Lattice gas on a chain with the infinite-range repulsion 36/r², altered at short range

Each site of an infinite chain holds at most one classical particle, and every pair at distance r costs V(r) = 36/r², except that V(2) = 4 and V(3) = 9. Bound the least energy per site, E₀, over all configurations of density θ = 3/7, 1/2, 2/3 or 7/10.

Bounds, including those on the terms of a sum, are rounded outwards (lower ones down, upper ones up) after allowing for numerical error, so even a round value can move by one in the last place. Gaps come from the printed bounds.

Number the particles along the chain. The distance from one to its k-th successor is an integer with mean k/θ. If a potential U is convex, Jensen's inequality says that it costs least when that distance takes only the two nearest integers. Summing over k gives Hubbard's lower bound.

Here V = 36, 4, 9, 9/4, 36/25, 1, … is not convex, as its second difference is −47/4 at r = 3. The greatest convex U below V differs from it in U(3) = 25/8.

Another bound treats distances below R exactly, by a linear program over the frequencies of R-site windows. The positive tail can be dropped, or kept as a convex potential by extending it linearly inwards. For R = 4 the extension is 117/25, 3.87 and 153/50 at r = 1, 2 and 3, which leaves 783/25, 0.13 and 297/50 for the windows. Hubbard's bound on the convex part is then added to theirs.

At θ = 3/7, k = 1 to 3 cost at least (2U(2) + U(3))/3 ≥ 3.70833, (U(4) + 2U(5))/3 = 1.71 and U(7) ≥ 0.73469 per particle. Each further 3 in k adds 7 to the distances, and all those terms add at least 1.88185. The sum, times θ, gives E₀ ≥ 3.4435. The most even pattern, 1010100 repeated, has E ≤ 4.2829. Repeating 10101010101000 does better, with E ≤ 3.5232. So Hubbard's bound leaves a gap of 2.3% of that energy. The table gives the lower bounds from windows, with their gaps.

R | tail dropped | tail kept
4 | 1.4285 (59%) | 3.4435 (2.3%)
6 | 2.2321 (37%) | 3.4963 (0.76%)
8 | 2.5892 (27%) | 3.5163 (0.20%)
10 | 2.7901 (21%) | 3.5211 (0.060%)

So 3.5211 ≤ E₀ ≤ 3.5232.

At θ = 1/2, k = 1 costs at least U(2) = 4 per particle. Each further step in k adds 2 to the distances, and all those terms add at least 5.8044. The sum, times θ, gives E₀ ≥ 4.9022. Particles at ⌊k/θ⌋ repeat 10 and have just these distances, at all of which U = V, so they are a ground state, and the same series, rounded up, gives E₀ ≤ 4.9023.

At θ = 2/3, k = 1 to 2 cost at least (U(1) + U(2))/2 = 20 and U(3) = 3.125 per particle. Each further 2 in k adds 3 to the distances, and all those terms add at least 6.398. The sum, times θ, gives E₀ ≥ 19.682. The most even pattern, 110 repeated, has E ≤ 23.600. Repeating 111010 does better, with E ≤ 21.648. So Hubbard's bound leaves a gap of 9.1%.

R | tail dropped | tail kept
4 | 17.000 (21%) | 21.640 (0.037%)
6 | 18.604 (14%) | 21.640 (0.037%)
8 | 19.516 (9.8%) | 21.640 (0.037%)
10 | 19.945 (7.9%) | 21.646 (0.0092%)

So 21.646 ≤ E₀ ≤ 21.648.

At θ = 7/10, k = 1 to 7 cost at least (4U(1) + 3U(2))/7 ≥ 22.2857, (U(2) + 6U(3))/7 = 3.25, (5U(4) + 2U(5))/7 ≥ 2.0185, (2U(5) + 5U(6))/7 ≥ 1.1257, (6U(7) + U(8))/7 ≥ 0.7100, (3U(8) + 4U(9))/7 ≥ 0.4950 and U(10) = 0.36 per particle. Each further 7 in k adds 10 to the distances, and all those terms add at least 2.3523. The sum, times θ, gives E₀ ≥ 22.818. The most even pattern, 1110110110 repeated, has E ≤ 26.344. Repeating 1110111010 does better, with E ≤ 25.179. So Hubbard's bound leaves a gap of 9.4%.

R | tail dropped | tail kept
4 | 20.000 (21%) | 25.168 (0.044%)
6 | 21.900 (13%) | 25.168 (0.044%)
8 | 22.819 (9.4%) | 25.174 (0.020%)
10 | 23.278 (7.5%) | 25.177 (0.0079%)

So 25.177 ≤ E₀ ≤ 25.179.

The linear programs took 0.5 s.